Rydberg blockade on a king's graph with vacancies (45 atoms), at detuning Δ = 6

45 atoms sit on a square grid of spacing 1 (dots are empty):
  1  .  2  3  4  5  6  .
  7  8  9 10  . 11 12 13
 14 15 16 17  .  . 18 19
 20 21  . 22 23 24 25  .
 26  . 27 28 29  . 30  .
 31  . 32 33 34  . 35 36
  . 37  .  . 38  . 39 40
  . 41 42 43  . 44  . 45
A radius of 1.6 blockades 101 pairs. No such pair may be doubly excited. In units of half the Rabi frequency, H = −Σ σˣᵢ − Δk on the allowed configurations, where k counts excited atoms and Δ = 6. Bound the lowest energy E₀.

Bounds, including those on Hψ/ψ, ⟨k⟩ and the cliques' levels, are rounded outwards (lower ones down, upper ones up). Widths come from the printed bounds.

Keeping the blockade only inside the cliques {1,7,8}, {2,3,9,10}, {4,5,11}, {6,12,13}, {14,15,20,21}, {16,17,22}, {18,19,25}, {23,24,29}, {26,31}, {27,28,32,33}, {30,35,36}, {34}, {37,41,42}, {38,44}, {39,40,45}, {43} enlarges the space, which can only lower the energy. Each clique is then a superatom whose drive grows as √size, with lowest level −(6 + √(36 + 4×4))/2 > −6.606, −(6 + √(36 + 4×3))/2 > −6.465, −(6 + √(36 + 4×2))/2 > −6.317 and −(6 + √(36 + 4×1))/2 > −6.163, so E₀ ≥ −3×6.606 − 9×6.465 − 2×6.317 − 2×6.163 = −102.963. Keeping it inside the larger parts {1…22} and {23…45}, with 4195 and 16,490 states, certified diagonalization gives E₀ ≥ −44.014 − 62.110 = −106.124.

Off-diagonal elements are ≤ 0, so E₀ ≥ min Hψ/ψ for any ψ > 0 (Barta). The N(k) configurations with k excitations leave at most F(k) atoms free to be excited. Take ψ = 1.9ᵏ. Then Hψ/ψ (last column) is lowest for an excited set that leaves the most free:
k | N | F | −k/1.9 − 6k − 1.9F ≥
0 | 1 | 45 | −85.5
1 | 45 | 42 | −86.33
2 | 889 | 40 | −89.06
3 | 10,184 | 38 | −91.78
4 | 75,298 | 36 | −94.51
5 | 378,701 | 34 | −97.24
6 | 1,331,404 | 31 | −98.06
7 | 3,315,127 | 28 | −98.89
8 | 5,869,089 | 25 | −99.72
9 | 7,369,022 | 22 | −100.54
10 | 6,511,349 | 18 | −99.47
11 | 3,997,033 | 15 | −100.29
12 | 1,670,127 | 12 | −101.12
13 | 459,645 | 9 | −101.95
14 | 78,692 | 7 | −104.67
15 | 7424 | 4 | −105.5
16 | 276 | 0 | −104.43
So this ψ gives E₀ ≥ −105.50. From above, ψ = 9.5ᵏ weights the rows by N×90.25ᵏ, mostly k = 14 (2.6%), k = 15 (22.3%) and k = 16 (74.9%). The unrounded weights give ⟨k⟩ ≥ 15.719, so E₀ ≤ −(6 + 2/9.5)⟨k⟩ ≤ −97.62.

Now let ψ be any function of k. Barta gives E₀ ≥ −104.63 if every ratio r(k) = ψ(k+1)/ψ(k) has F(k)r(k) ≤ 104.63 − 6k − k/r(k−1). Rounding each down:
  r(0) = 104.63/45 → 2.325
  r(1) = (104.63 − 6 − 1/2.325)/42 → 2.338
  r(2) = (104.63 − 12 − 2/2.338)/40 → 2.294
  r(3) = (104.63 − 18 − 3/2.294)/38 → 2.245
  then 2.19, 2.127, 2.122, 2.118, 2.114, 2.107, 2.215, 2.244, 2.273, 2.323, 2.086, 1.859
and finally 104.63 − 96 − 16/1.859 ≈ 0.023 ≥ 0. This is a tridiagonal eigenproblem with squared off-diagonals (k+1)F(k) = 45, 84, 120, 152, 180, 204, 217, 224, 225, 220, 198, 180, 156, 126, 105, 64. Rayleigh's upper bound replaces F(k) by its mean (k+1)N(k+1)/N(k), giving 45, 79.0, 103, 118, 126, 127, 122, 113, 102, 88.4, 74.3, 60.2, 46.5, 33.6, 21.2, 9.52.

Barta's and Rayleigh's bounds, each optimized separately, with parameters counted after symmetry and widths relative to the 1.63 that driving provably gains below −96:
  ψ(k), from the two tridiagonal eigenvalues (16 parameters): [−104.63, −97.63], 429%
The cliques do better from below, and narrow that to [−102.963, −97.63], 327%.

Elsewhere ψ(k) gives [−9.92, −8.92] at Δ = −4, [−28.14, −20.86] at Δ = 0, [−48.29, −37.78] at Δ = 2 and [−323.12, −320.47] at Δ = 20. For large Δ the ends approach −16Δ − 64/Δ and −16Δ − 9.52/Δ.